12 repelling beads joined by 16 springs

Classical beads a to l move in three dimensions. Each of the springs ab, ah, ak, al, bc, bi, cd, de, dj, ef, ek, el, fg, fj, gh, hi has the energy r²/2, and each of the 66 pairs of beads adds 1/r, r being their distance. Springs can cross. Enclose the lowest energy E₀.

Bounds are rounded outwards (lower ones down, upper ones up), the best c down, and energies in other dimensions up. Unless stated otherwise, gaps come from the printed bounds.

For any w > 0, 1/r ≥ m(w) − wr²/2 with m = (3/2)w^(1/3), and equality at w = 1/r³. Giving each pair a weight w leaves Σ m(w) plus a quadratic form in the positions, with the matrix Ω = L − L(w), where L is the springs' graph Laplacian and L(w) that of the weights. So Ω ⪰ 0 proves E₀ ≥ Σ m(w).

Equal weights. The degrees are 4, 3, 2, 3, 4, 3, 2, 3, 2, 2, 2, 2, and det(λ − L) = λ(λ − 1)²(λ − 2)²(λ − 3)²(λ − 4)²(λ − 6)(λ² − 6λ + 4). Its lowest nonzero root, 0.76393, must cover the eigenvalue 12w of L(w), so w = 0.06366 (rounded down) and E₀ ≥ 39.52.

Paths. There are 16, 24, 20, 6 pairs at graph distances D = 1, 2, 3, 4. Try w = c/D³. By Cauchy–Schwarz a pair's r² is at most D times the sum of r² along a shortest path, so it loads each spring there by c/D², shared equally among such paths. The loads, divided by c, are
ab ah de ef: 1 + 4/4 + 4/9 + (17/12)/16 = 2.533
bc cd fg gh: 1 + 3/4 + (14/3)/9 + 2/16 = 2.3935
ak al ek el: 1 + 3/4 + (10/3)/9 + 1/16 = 2.1829
bi dj fj hi: 1 + 2/4 + 3/9 + (19/12)/16 = 1.9323
Loads up to 1 keep Ω ⪰ 0, so c ≈ 0.3948. The unrounded c gives m ≈ 1.1004, 0.5502, 0.3668, 0.2751 and E₀ ≥ 39.79. Testing Ω directly allows c = 0.5433, for 44.26.

Free weights. E is convex in the Gram matrix of the beads, so its minimum in 11 dimensions is easy to find, and its unrounded distances give the best w, here rounded down.
pairs | D | r | w | m | r in 3D
ab ah de ef | 1 | 1.456 | 0.323 | 1.0292 | 1.47
ak al ek el | 1 | 1.345 | 0.41 | 1.1143 | 1.35
bc cd fg gh | 1 | 1.464 | 0.318 | 1.0238 | 1.46
bi dj fj hi | 1 | 1.289 | 0.466 | 1.1629 | 1.28
ac ag ce eg | 2 | 2.312 | 0.0808 | 0.6485 | 2.33
ae | 2 | 1.823 | 0.164 | 0.8211 | 1.83
ai ej | 2 | 1.875 | 0.151 | 0.7988 | 1.90
bd fh | 2 | 2.516 | 0.0627 | 0.5959 | 2.52
bh df | 2 | 1.851 | 0.157 | 0.8092 | 1.82
bk bl dk dl fk fl hk hl | 2 | 2.464 | 0.0668 | 0.6086 | 2.25–2.72
ci cj gi gj | 2 | 2.601 | 0.0568 | 0.5766 | 2.59
kl | 2 | 1.390 | 0.372 | 1.0788 | 1.29
ad af be eh | 3 | 2.590 | 0.0575 | 0.5790 | 2.60
bg cf ch dg | 3 | 2.838 | 0.0437 | 0.5283 | 2.80
bj di fi hj | 3 | 3.462 | 0.024 | 0.4327 | 3.46
ck cl gk gl | 3 | 2.733 | 0.0489 | 0.5485 | 2.40–3.13
ik il jk jl | 3 | 3.082 | 0.0341 | 0.4864 | 3.13
aj ei | 4 | 3.316 | 0.0274 | 0.4522 | 3.34
bf dh | 4 | 3.124 | 0.0328 | 0.4802 | 3.10
cg | 4 | 3.194 | 0.0306 | 0.4692 | 3.13
ij | 4 | 4.103 | 0.0144 | 0.3649 | 4.12
Ω has the diagonal 1.915, 1.382, 0.873, 1.382, 1.915, 1.382, 0.873, 1.382, 0.645, 0.645, 0.375, 0.375, and exact elimination finds only the positive pivots 1.92, 1.14, 0.496, 0.556, 1.38, 1.09, 0.366, 0.02, 0.002, 0.002, 0.001. So E₀ ≥ 46.39. Weights of 14 digits (0.01 s) give 46.423, and with the best of 150 descents in 3D,
46.423 ≤ E₀ ≤ 46.517.

Relative to the upper bound, the gap is 15% with equal weights, 14% with paths, 4.9% with the best c and 0.20% with free weights. The relaxed optimum spans 4 dimensions (numerically), with Σx² = 16.4, 8.53, 7.70, 0.966 along its principal axes. The trial has Σx² = 16.5, 9.04, 8.31. Of the gap, from unrounded values, 1.0% is the quadratic form Ω, and the tangents lose 99.0%, led by the rows of bk (47.4%), ck (41.9%) and kl (6.8%). The best energies found in 1D (66.383) and in 2D (48.334) obey the same bound.